Bosons with pair hopping on the ABAB chain at filling 1

Each site of the infinite ABAB chain (sites of two types alternate) holds any number of bosons, n = b†b. An A site (1/2 of all) has 2 neighbours, and a B site has 2 neighbours.
H = −Σ_⟨ij⟩ K_ij + Σ u_i, with K_ij = b_i†b_j + ¼b_i†²b_j² + h.c. and u = 2n(n − 1), to which B sites add 3n.
Bound e, the lowest energy per site at mean density ⟨n⟩ = 1.

Bounds and percentage ranges are rounded outwards (lower ends down, upper ends up). Gaps and other percentages come from the printed numbers.

Anderson's bound writes H as a sum of overlapping cluster Hamiltonians h, each at least its lowest level. A chemical potential handles the density: replacing u by v = u − n shifts e by −1. Each h conserves N = Σ n, so small N can be diagonalized (levels at or near the minimum are rounded down, to certified floors). For the tail of large N, h is bounded by a sum of one-site floors, since K_ij ≤ κ_i + κ_j with κ = ¾n + ¼n².
A bond, from A to B, has h = −K₁₂ + ½v₁ + ½v₂. On |0, 2⟩, |1, 1⟩, |2, 0⟩ it is [4, −√2, −1/2; −√2, 1/2, −√2; −1/2, −√2, 1]. For N = 0…3 the lowest levels are 0, −1, −1.0812, −0.437. For whole n the floor is 0.75n² − 2.25n ≥ n − 3.5 on A and 0.75n² − 0.75n ≥ n − 1 on B, so h ≥ N − 4.5, which is at least −0.5 from N = 4 on. So e ≥ 1 − 1.0812 ≥ −0.082.

For the star of bonds around an A site, let h be 0.5u − 0.9n at the centre, plus the mean of 0.33u − 0.29n − 0.82K over its 2 neighbours. For N = 0…5 the lowest levels are 0, −1.128, −1.3502, −1.341, −1.107, −0.639. For whole n the floor is 0.795n² − 2.515n ≥ 0.4n − 2.65 on the centre and 0.2275n² − 0.2875n ≥ 0.4n − 0.465 on each of 2 tips, so h ≥ 0.4N − 3.58, which is at least −1.18 from N = 6 on.
For the star of bonds around a B site, let h be 0.67u − 1.45n at the centre, plus the mean of 0.5u − 0.84n − 1.18K over its 2 neighbours. For N = 0…7 the lowest levels are 0, −0.898, −1.573, −1.927, −1.9327, −1.613, −0.952, 0.042. For whole n the floor is 1.045n² − 1.665n ≥ 1.2n − 1.82 on the centre and 0.3525n² − 1.3625n ≥ 1.2n − 4.61 on each of 2 tips, so h ≥ 1.2N − 11.04, which is at least −1.44 from N = 8 on.
The stars add up to H with u replaced by u − 1.74n, so e ≥ 1.74 + 1/2 × (−1.3502) + 1/2 × (−1.9327) ≥ 0.098.

Trial states bound e from above. The best Gutzwiller product of one-site states that was found has probabilities P(0), P(1), … ≈ 0.100, 0.560, 0.293, 0.043, 0.004, <0.001, … with |⟨b⟩| = 1.03 on A, and 0.420, 0.464, 0.104, 0.011, 0.001, <0.001, … with |⟨b⟩| = 0.82 on B. From its unrounded amplitudes, on-site energy 2.244 and hopping −1.878 give e ≤ 0.366. Products of clusters of 2 sites, holding 1/2 of the bonds, give 0.320. Matrix-product states of bond dimension 2, 4, 8 and 12 give 0.253, 0.228, 0.226 and 0.225.

In the table, a cluster's bonds first have equal weights within a class, each with its share of its ends. Then each u, n and bond gets its own weight. The chemical potential is optimized for every entry. Sectors up to the listed N are certified one by one, on symmetric states, which hold the lowest level by Perron–Frobenius. An asterisk means that the tail's floor is reached, so a higher N could do better. Gaps from the reweighted bounds to 0.225 are relative to T = 1.90, the size of the hopping energy in the matrix-product state.
clusters | sites | N ≤ | states in the largest sector | e ≥ (equal) | e ≥ (reweighted) | gap | seconds
bonds | 2 | 24 | 25 | −0.082 | −0.082 | 16% | 0.1
stars | 3, 3 | 7 | 20 | 0.081 | 0.103 | 6.4% | 0.2
4 consecutive sites | 4 | 13 | 560 | 0.124 | 0.140 | 4.5% | 1
5 consecutive sites | 5, 5 | 16 | 2445 | 0.155 | 0.176 | 2.6% | 3
6 consecutive sites | 6 | 18 | 33649 | 0.167 | 0.186 | 2.1% | 32
7 consecutive sites | 7, 7 | 17 | 50556 | 0.179 | 0.198* | 1.4% | 41

For the 7 consecutive sites, leaving the weights of n, of u or of the bonds unoptimized gives 0.190, 0.185 or 0.184. With all weights free, also making equivalent sites agree on every P(n) up to n = 4 adds nothing visible. Thus 0.198 ≤ e ≤ 0.225, and the Gutzwiller bound is too high by 7.4% to 8.9% of T.

With the hopping scaled by s, using reweighted 5 consecutive sites:
s | e ≥ | Gutzwiller e ≤ | its largest |⟨b⟩|
1/4 | 1.369 | 1.457 | 0.66
1/2 | 1.052 | 1.187 | 0.89
3/4 | 0.639 | 0.810 | 0.98
5/4 | −0.321 | −0.124 | 1.05
As e is concave in s, the true hopping energy at s = 1 is at least (−0.321 − 0.225)/0.25 = −2.184 and at most (0.225 − 0.639)/0.25 = −1.656.